Temple's inequality for a quadratic-plus-sextic potential in four dimensions

(a) A particle in four dimensions has H = −∇² + V with V = 4r⁶ + r²/2 (ħ²/2m = 1). E₀ is its lowest energy with angular momentum ℓ = 1. Enclose E₀ from the mean and variance of H in simple states, with a proved bound on the next level.
(b) As in (a), with ℓ = 2.

Bounds are rounded outwards (lower ones down, upper ones up), and energy variances are rounded up. Gaps and percentages come from the rounded numbers as printed.

(a) Writing ψ = rYf(r), with Y a spherical harmonic, makes f a radial function in 6 dimensions, with ∇²f = f″ + 5f′/r and weight r⁵.

Let E₁ be the next level in this sector. The harmonic potential V₀ = 16r² has levels eₙ = 4(4n + 6). Since
  V − V₀ + 12 = 4r⁶ − 31r²/2 + 12 = 4r²(r² − 1)² + 8(r² − 39/32)² + 15/128 ≥ 0
min–max gives E₁ ≥ 40 − 12 = 28.

If E₁ ≥ ρ, then (H − E₀)(H − ρ) ≥ 0, so a state of mean energy η < ρ and variance σ² gives Temple's bounds η − σ²/(ρ − η) ≤ E₀ ≤ η. Take ρ = 28.

For f = φ = e^(−2r²), (H − 24)f = (4r⁶ − 31r²/2)φ. Averaging over the normalized φ², ⟨rⁿ⁺²⟩/⟨rⁿ⟩ = (n + 6)/8, so ⟨r²⟩ = 3/4, ⟨r⁴⟩ = 3/4, ⟨r⁶⟩ = 15/16, ⟨r⁸⟩ = 45/32 and ⟨r¹²⟩ = 315/64. Then
  (f, (H − 24)f) = ⟨4r⁶ − 31r²/2⟩ = 15/4 − 93/8 = −63/8
  ‖(H − 24)f‖² = ⟨16r¹² − 124r⁸ + 961r⁴/4⟩ = 315/4 − 1395/8 + 2883/16 = 1353/16
so η = 24 − 63/8 = 129/8 and σ² = 1353/16 − (63/8)² = 1443/64. Thus E₀ ≥ 129/8 − (1443/64)/(28 − 129/8) = 2703/190 > 14.22.

For f = (1 + 3r²)φ with φ = e^(−3r²), (H − 16)f = (12r⁸ + 4r⁶ − 213r⁴/2 + 193r²/2 − 16)φ. Averaging over the normalized φ², ⟨rⁿ⁺²⟩/⟨rⁿ⟩ = (n + 6)/12, so ⟨r²⟩ = 1/2, ⟨r⁴⟩ = 1/3, ⟨r⁶⟩ = 5/18, ⟨r⁸⟩ = 5/18, ⟨r¹⁰⟩ = 35/108, ⟨r¹²⟩ = 35/81, ⟨r¹⁴⟩ = 35/54 and ⟨r¹⁶⟩ = 175/162. Then
  ‖f‖² = ⟨9r⁴ + 6r² + 1⟩ = 3 + 3 + 1 = 7
  (f, (H − 16)f) = ⟨36r¹⁰ + 24r⁸ − 631r⁶/2 + 183r⁴ + 97r²/2 − 16⟩ = 35/3 + 20/3 − 3155/36 + 61 + 97/4 − 16 = −1/18
  ‖(H − 16)f‖² = ⟨144r¹⁶ + 96r¹⁴ − 2540r¹² + 1464r¹⁰ + 46921r⁸/4 − 41365r⁶/2 + 50881r⁴/4 − 3088r² + 256⟩ = 1400/9 + 560/9 − 88900/81 + 4270/9 + 234605/72 − 206825/36 + 50881/12 − 1544 + 256 = 38905/648
so η = 16 + (−1/18)/7 = 2015/126 and σ² = (38905/648)/7 − (1/126)² < 8.58. Thus E₀ ≥ 2015/126 − 8.58/(28 − 2015/126) > 15.27.

So 15.27 ≤ E₀ ≤ 16.00, a gap of 4.6% of the height above the bottom of the well. Numerically (uncertified) E₀ ≈ 15.705. On the same scale the lower bounds 14.22 and 15.27 miss it by 9.5% and 2.8%, and the upper bounds 16.13 and 16.00 by 2.7% and 1.9%. With the numerical E₁ ≈ 35.28 for ρ, the last state would give about 15.547 (uncertified).

(b) Writing ψ = r²Yf(r), with Y a spherical harmonic, makes f a radial function in 8 dimensions, with ∇²f = f″ + 7f′/r and weight r⁷.

The harmonic potential V₀ = 25r² has levels eₙ = 5(4n + 8). Since
  V − V₀ + 117/5 = 4r⁶ − 49r²/2 + 117/5 = 4r²(r² − 3/2)² + 12(r² − 67/48)² + 19/960 ≥ 0
min–max gives E₁ ≥ 60 − 117/5 = 183/5.

Take ρ = 183/5.

For f = φ = e^(−5r²/2), (H − 40)f = (4r⁶ − 49r²/2)φ. Averaging over the normalized φ², ⟨rⁿ⁺²⟩/⟨rⁿ⟩ = (n + 8)/10, so ⟨r²⟩ = 4/5, ⟨r⁴⟩ = 4/5, ⟨r⁶⟩ = 24/25, ⟨r⁸⟩ = 168/125 and ⟨r¹²⟩ = 12096/3125. Then
  (f, (H − 40)f) = ⟨4r⁶ − 49r²/2⟩ = 96/25 − 98/5 = −394/25
  ‖(H − 40)f‖² = ⟨16r¹² − 196r⁸ + 2401r⁴/4⟩ = 193536/3125 − 32928/125 + 2401/5 = 870961/3125
so η = 40 − 394/25 = 606/25 and σ² = 870961/3125 − (394/25)² < 30.4. Thus E₀ ≥ 606/25 − 30.4/(183/5 − 606/25) = 168254/7725 > 21.78.

For f = (1 + 2r²)φ with φ = e^(−3r²), (H − 23)f = (8r⁸ + 4r⁶ − 71r⁴ + 125r²/2 − 7)φ. Averaging over the normalized φ², ⟨rⁿ⁺²⟩/⟨rⁿ⟩ = (n + 8)/12, so ⟨r²⟩ = 2/3, ⟨r⁴⟩ = 5/9, ⟨r⁶⟩ = 5/9, ⟨r⁸⟩ = 35/54, ⟨r¹⁰⟩ = 70/81, ⟨r¹²⟩ = 35/27, ⟨r¹⁴⟩ = 175/81 and ⟨r¹⁶⟩ = 1925/486. Then
  ‖f‖² = ⟨4r⁴ + 4r² + 1⟩ = 20/9 + 8/3 + 1 = 53/9
  (f, (H − 23)f) = ⟨16r¹⁰ + 16r⁸ − 138r⁶ + 54r⁴ + 97r²/2 − 7⟩ = 1120/81 + 280/27 − 230/3 + 30 + 97/3 − 7 = 232/81
  ‖(H − 23)f‖² = ⟨64r¹⁶ + 64r¹⁴ − 1120r¹² + 432r¹⁰ + 5429r⁸ − 8931r⁶ + 19601r⁴/4 − 875r² + 49⟩ = 61600/243 + 11200/81 − 39200/27 + 1120/3 + 190015/54 − 14885/3 + 98005/36 − 1750/3 + 49 = 56773/972
so η = 23 + (232/81)/(53/9) = 11203/477 and σ² = (56773/972)/(53/9) − (232/477)² < 9.69. Thus E₀ ≥ 11203/477 − 9.69/(183/5 − 11203/477) > 22.74.

So 22.74 ≤ E₀ ≤ 23.49, a gap of 3.2% of the height above the bottom of the well. Numerically (uncertified) E₀ ≈ 23.177. On the same scale the lower bounds 21.78 and 22.74 miss it by 6.0% and 1.9%, and the upper bounds 24.24 and 23.49 by 4.6% and 1.4%. With the numerical E₁ ≈ 45.30 for ρ, the last state would give about 23.042 (uncertified).